An infinite staggered square bilayer of Br, with a cell of 5.1 bohr and model ions

The sheet has two perpendicular axes of 5.1 bohr, and each cell holds Br at (0, 0, 1.75), (1/2, 1/2, −1.75), given as two fractions of those axes and a height z in bohr. The atoms are clamped model ions, with Z = 7, r_c = 0.8 for Br. They repel as point charges, and attract an electron by −Z[erf(2r/r_c + 2) + erf(2r/r_c − 2)]/2r. Electrons, N = 14 per cell, move in all of three-dimensional space with kinetic energy p²/2 and repulsion 1/r (atomic units). Bound the ground-state energy per cell, e, in the limit of large periodic supercells. Then do the same for a second geometry (buckled honeycomb sheet), with N = 14. That sheet has two axes of 7.2 bohr at 120°, and each cell holds Br at ±(1/3, 2/3, 0.9), given as two fractions of those axes and a height z in bohr.

Bounds are rounded outwards (lower ones down, upper ones up). Gaps, percentages and bounds on energy differences come from the printed numbers.

From below. Replace the repulsion by erf(r/s)/r with s = 1.3, which is smaller and has a positive Fourier transform. Its energy then lies above its tangent at any reference charge (Onsager). Neutralize each ion by Gaussian clouds ∝ exp(−r²/w²), with the charges 7 (w = 1.7). The electrons become independent, and a cloud of charge q adds q erf(r/√(w² + s²))/r to its ion's potential, which makes it short-ranged:

r | 0.4 | 0.8 | 2 | 4
Br | 2.3 | −0.85 | −0.65 | −0.014

The constants per cell are −N/(s√π) = −6.076 for the electrons' self-energy, −20.230 for the clouds', and 0.688 from the leftover repulsions Σqq′ erfc(d/√(w² + w′² + s²))/d between sites at distance d. They come from these pairs, at unrounded d:

pair | d | number per cell | energy
Br–Br | 5.025 | 4 | 0.363
Br–Br | 5.100 | 4 | 0.320
Br–Br | 7.212 | 4 | 0.005
others | – | – | 0.0002

Neumann walls can only lower the levels, so cut space at a centred slab of thickness 13. Outside it the potential exceeds −0.0026, so nothing there lies below the Fermi level, −0.0801. Each screened ion's potential is negative from the walls on, so adding its mirror images lowers the potential inside and makes it periodic. Those bands are certified with 1253 cosine and plane waves, where a Schur complement for the others costs 0.011, and on 100 k-points, where concavity in k costs 0.053. With both allowances they sum to at least −5.155, and the occupied ones, with all but the farthest waves' part of that complement, are:

band | near k = 0 | sampled range | electrons | energy
1 | −0.836 | −0.836 to −0.655 | 2 | −1.504
2 | −0.707 | −0.707 to −0.647 | 2 | −1.365
3 | −0.313 | −0.384 to −0.286 | 2 | −0.682
4 | −0.163 | −0.360 to −0.163 | 2 | −0.607
5 | −0.140 | −0.277 to −0.138 | 2 | −0.397
6 | −0.103 | −0.221 to −0.091 | 2 | −0.301
7 | −0.022 | −0.177 to −0.022 | 1.36 | −0.170
8 | −0.020 | −0.153 to −0.013 | 0.64 | −0.073
The energies total −5.099. Concavity, the farthest waves and rounding take off another 0.056.

From above. Take Bloch orbitals that vanish on the walls (1184 waves, periodic parts frozen around each of 25 k-points). Confining the electric field to the slab can only raise its energy (Thomson), which bounds the electrostatics by an Ewald sum over mirror images, whose cores only repel. The freezing damps exchange at separation r by no more than a factor 1 − (r/14)², and what lies beyond is negative and dropped.

trial state | kinetic | ions and Hartree ≤ | exchange ≤ | e ≤ | time
unpolarized | 9.002 | −30.362 | −4.655 | −26.01 | 13 s

The lower bound depends on the clouds as follows, each with its own s. The sums list the three constants in the order above, and gaps are relative to the trial state's exchange energy.

clouds | s | constants + bands | e ≥ | gap to −26.01, over 4.655 | time
points (w = 0) | 2.1 | −3.761 − 26.329 + 0.051 − 4.570 | −34.61 | 185% | 3 s
7 (w = 1.7) | 1.3 | −6.076 − 20.230 + 0.688 − 5.155 | −30.78 | 102% | 3 s

At fixed clouds, s trades two losses, measured here in the best trial state: the dropped repulsion erfc(r/s)/r, mirror images included, and the energy of the density's fluctuations about its mean.

s | dropped repulsion | fluctuations | constants + bands | e ≥
0.59 | 0.387 | 9.07 | −13.388 − 22.335 + 0.298 − 1.461 | −36.89
0.91 | 0.941 | 4.72 | −8.680 − 21.509 + 0.417 − 2.469 | −32.25
1.3 | 1.97 | 2.58 | −6.076 − 20.230 + 0.688 − 5.155 | −30.78
1.6 | 3.03 | 1.77 | −4.937 − 19.146 + 1.033 − 8.064 | −31.12
2 | 4.78 | 1.16 | −3.949 − 17.680 + 1.743 − 12.583 | −32.47

The walls can also be moved in. The spreads are the electrons' uncertified rms z.

slab | potential outside ≥ | e ≥ (Neumann) | spread | e ≤ (Dirichlet) | spread
9 | −0.18 | −31.17 | some at the floor | −25.61 | 2.01
11 | −0.025 | −30.81 | 2.15 | −25.93 | 2.09
13 | −0.0026 | −30.78 | 2.11 | −26.01 | 2.16

So −30.78 ≤ e ≤ −26.01, a gap of 0.341 per electron. Per cell it is 102% of the trial exchange energy and 18% of the upper bound's size. Narrowing the slab to 9 costs 0.39 below and 0.40 above, and there the proved floor outside, which is not sharp, limits the Fermi level. At s = 1.3 the two losses make up 41.3% and 54.1% of the gap, and the band sum's allowances 1.3%, which leaves 3.3% for the rest.

The second sheet. With s = 1.3 and the clouds 7 (w = 1.7), the pair terms include 0.619 from 3 Br–Br at 4.530 and 0.008 from 6 Br–Br at 7.200. In a slab of 11, the floor outside is −0.0037 and the bands fill to −0.0501:

band | near k = 0 | sampled range | electrons | energy
1 | −0.805 | −0.805 to −0.734 | 2 | −1.534
2 | −0.607 | −0.709 to −0.607 | 2 | −1.334
3 | −0.292 | −0.359 to −0.292 | 2 | −0.660
4 | −0.292 | −0.313 to −0.277 | 2 | −0.603
5 | −0.222 | −0.252 to −0.192 | 2 | −0.443
6 | −0.170 | −0.178 to −0.095 | 2 | −0.288
7 | −0.105 | −0.105 to −0.039 | 1.34 | −0.109
8 | −0.105 | −0.105 to −0.035 | 0.66 | −0.050
The energies total −5.021. Concavity, the farthest waves and rounding take off another 0.038.

trial state | kinetic | ions and Hartree ≤ | exchange ≤ | e ≤ | time
unpolarized | 8.970 | −30.376 | −4.595 | −26.00 | 15 s

clouds | s | constants + bands | e ≥ | gap to −26.00, over 4.595 | time
points (w = 0) | 2.2 | −3.590 − 25.132 + 0.117 − 5.902 | −34.51 | 185% | 26 s
7 (w = 1.7) | 1.3 | −6.076 − 20.230 + 0.627 − 5.059 | −30.74 | 103% | 22 s

s | dropped repulsion | fluctuations | constants + bands | e ≥
0.59 | 0.384 | 9.13 | −13.388 − 22.335 + 0.315 − 1.443 | −36.86
0.91 | 0.929 | 4.77 | −8.680 − 21.509 + 0.415 − 2.495 | −32.27
1.3 | 1.92 | 2.63 | −6.076 − 20.230 + 0.627 − 5.059 | −30.74
1.6 | 2.90 | 1.81 | −4.937 − 19.146 + 0.879 − 7.816 | −31.02
2 | 4.44 | 1.20 | −3.949 − 17.680 + 1.363 − 11.951 | −32.22

slab | potential outside ≥ | e ≥ (Neumann) | spread | e ≤ (Dirichlet) | spread
7 | −0.24 | −31.52 | some at the floor | −25.51 | 1.34
9 | −0.035 | −30.79 | 1.53 | −25.93 | 1.45
11 | −0.0037 | −30.74 | 1.51 | −26.00 | 1.50

So −30.74 ≤ e ≤ −26.00, a gap of 0.339 per electron. Per atom, the second energy minus the first lies between −2.37 and 2.39, though the upper bounds alone differ by 0.005.